Sum-rule bounds on the polarizability of phosphine oxide

Phosphine oxide, H₃PO, has P–O in that order along the threefold axis z, and one H in the yz plane. It has P–H = 1.43 Å, P–O = 1.49 Å and ∠HPO = 118°. Ĥ is the Coulomb Hamiltonian of 6 electrons (20 more are frozen) in 6 orbitals: 7a₁² 3e⁴ of Hartree–Fock (RHF) in aug-cc-pVDZ, and the 3 virtual combinations spanning their coupled response to an electric field along x. Its rounded integrals define a finite-basis problem, not the continuum one. Energies are in Eh, with totals counted from E(RHF) = −417.338 Eh. The Fock levels are 7a₁ −0.565 (74% on O), 3e −0.444 (75% on O), v₁ 0.236, v₂ 0.307 and v₃ 0.463. Percentages are uncertified weights of orbitals on sets of like atoms and, below, of vectors in excitations i → a of the RHF determinant (only the largest are listed).

ψ is the lowest of 92 ¹A′ states (in Cs). An excited state n, at ω above it, has strength s = |⟨n|X|ψ⟩|², where X sums the electrons' coordinates. Bound α_xx = 2Σs/ω in atomic units, from the sums m_k = Σsωᵏ, which are expectation values in ψ, and a sharp floor under ω. Bounds are rounded outwards. Widths are taken from the printed bounds; other table entries, intermediate steps and diagnostics use unrounded values.

X takes ψ into 83 excited ¹A″ states, as 51% 3e → v₁, 14% 7a₁ → v₂ and 13% 3e → v₂. The lowest (97% 3e → v₁) has ω ≥ Δ = 0.429. Both ψ and Δ come from an untimed diagonalization, and are then verified. The sums are m₀ = 3.63558, m₁ = 1.99944, m₂ = 1.17682 and m₃ = 0.752791. Putting every ω at Δ gives Unsöld's α_xx ≤ 2m₀/Δ = 7.2712/0.429 ≈ 17.0. The mean is a₁ = m₁/m₀ = 0.54996, so by convexity α_xx ≥ 7.2712/0.54996 ≈ 13.22. With the variance b₁² = m₂/m₀ − a₁² ≈ 0.02123, the worst case is a 2×2 matrix with elements a₁, b₁ and a* that has one level at Δ. That needs a* = 0.429 + 0.02123/(0.54996 − 0.429) ≈ 0.6045, so α_xx ≤ 7.2712/(0.54996 − 0.02123/0.6045) ≈ 14.13. From m₃ the true element is a₂ ≈ 0.8178, and 7.2712/(0.54996 − 0.02123/0.8178) ≈ 13.87 is a lower bound again. In general the sums through m_2k fix k Lanczos steps, and α_xx = 2m₀/(a₁ − b₁²/(a₂ − b₂²/…)). As the derivatives of 1/ω alternate in sign, this is too low when cut off after a_k (Gauss), and too high when closed by the a* that puts a pole at Δ (Radau):
k | a_k | b_k | a* | α_xx ≥ | ≤ | width/middle
1 | 0.5500 | 0.1457 | 0.6045 | 13.22 | 14.13 | 6.7%
2 | 0.8178 | 0.3567 | 1.026 | 13.87 | 14.01 | 1.0%
3 | 1.298 | 0.4957 | 1.331 | 13.970 | 13.989 | 0.14%
4 | 2.010 | 0.6858 | 1.122 | 13.9819 | 13.9855 | 0.026%

The 4 steps take 0.3 ms. At k = 2, Gauss puts the rounded strengths 3.048 at 0.486 and 0.588 at 0.882, and Radau 1.879 at 0.429, 1.706 at 0.661 and 0.051 at 1.304. The uncertified spectrum's main lines are 1.56 at 0.430 (97% 3e → v₁), 0.365 at 0.465 (95% 3e → v₂) and 0.874 at 0.655 (91% 3e → v₃). Radau's pole at Δ gives 63% of its bound, and the real level 52% of α_xx. The upper side has 13% of the unrounded slack. The oscillator strengths sum to 2m₁ = 4.00, against 6 active electrons.

For comparison, coupled Hartree–Fock with all electrons and all of aug-cc-pVDZ gives α_xx = 26.4 (uncertified). At a frequency ν < 0.429, 2/ω becomes 1/(ω − ν) + 1/(ω + ν). At k = 4, the ν² coefficient of α_xx lies in [58.62, 58.89], and α_xx(ν) in:
ν | k = 1 | k = 2 | k = 4
0.13 | [14.0, 15.3] | [14.87, 15.10] | [15.0579, 15.0676]
0.26 | [17.0, 20.6] | [19.0, 20.1] | [19.827, 19.915]
0.39 | [26.5, 63.6] | [36.8, 58.5] | [50.4, 56.5]

Changing P–O from 1.49 Å, with new orbitals:
P–O | Δ | m₀ | a₁ | b₁ | α_xx at k = 1 | at k = 4
1.30 Å | 0.443 | 4.181 | 0.5338 | 0.125 | [15.66, 16.45] | [16.3382, 16.3405]
1.70 Å | 0.347 | 3.265 | 0.5263 | 0.187 | [12.4, 14.2] | [13.798, 13.814]
2.00 Å | 0.216 | 2.968 | 0.4932 | 0.237 | [12.0, 16.6] | [14.95, 15.09]
2.40 Å | 0.106 | 2.889 | 0.5168 | 0.287 | [11.1, 23.4] | [15.29, 15.88]

So α_xx is lower at 1.70 Å than at any other value shown.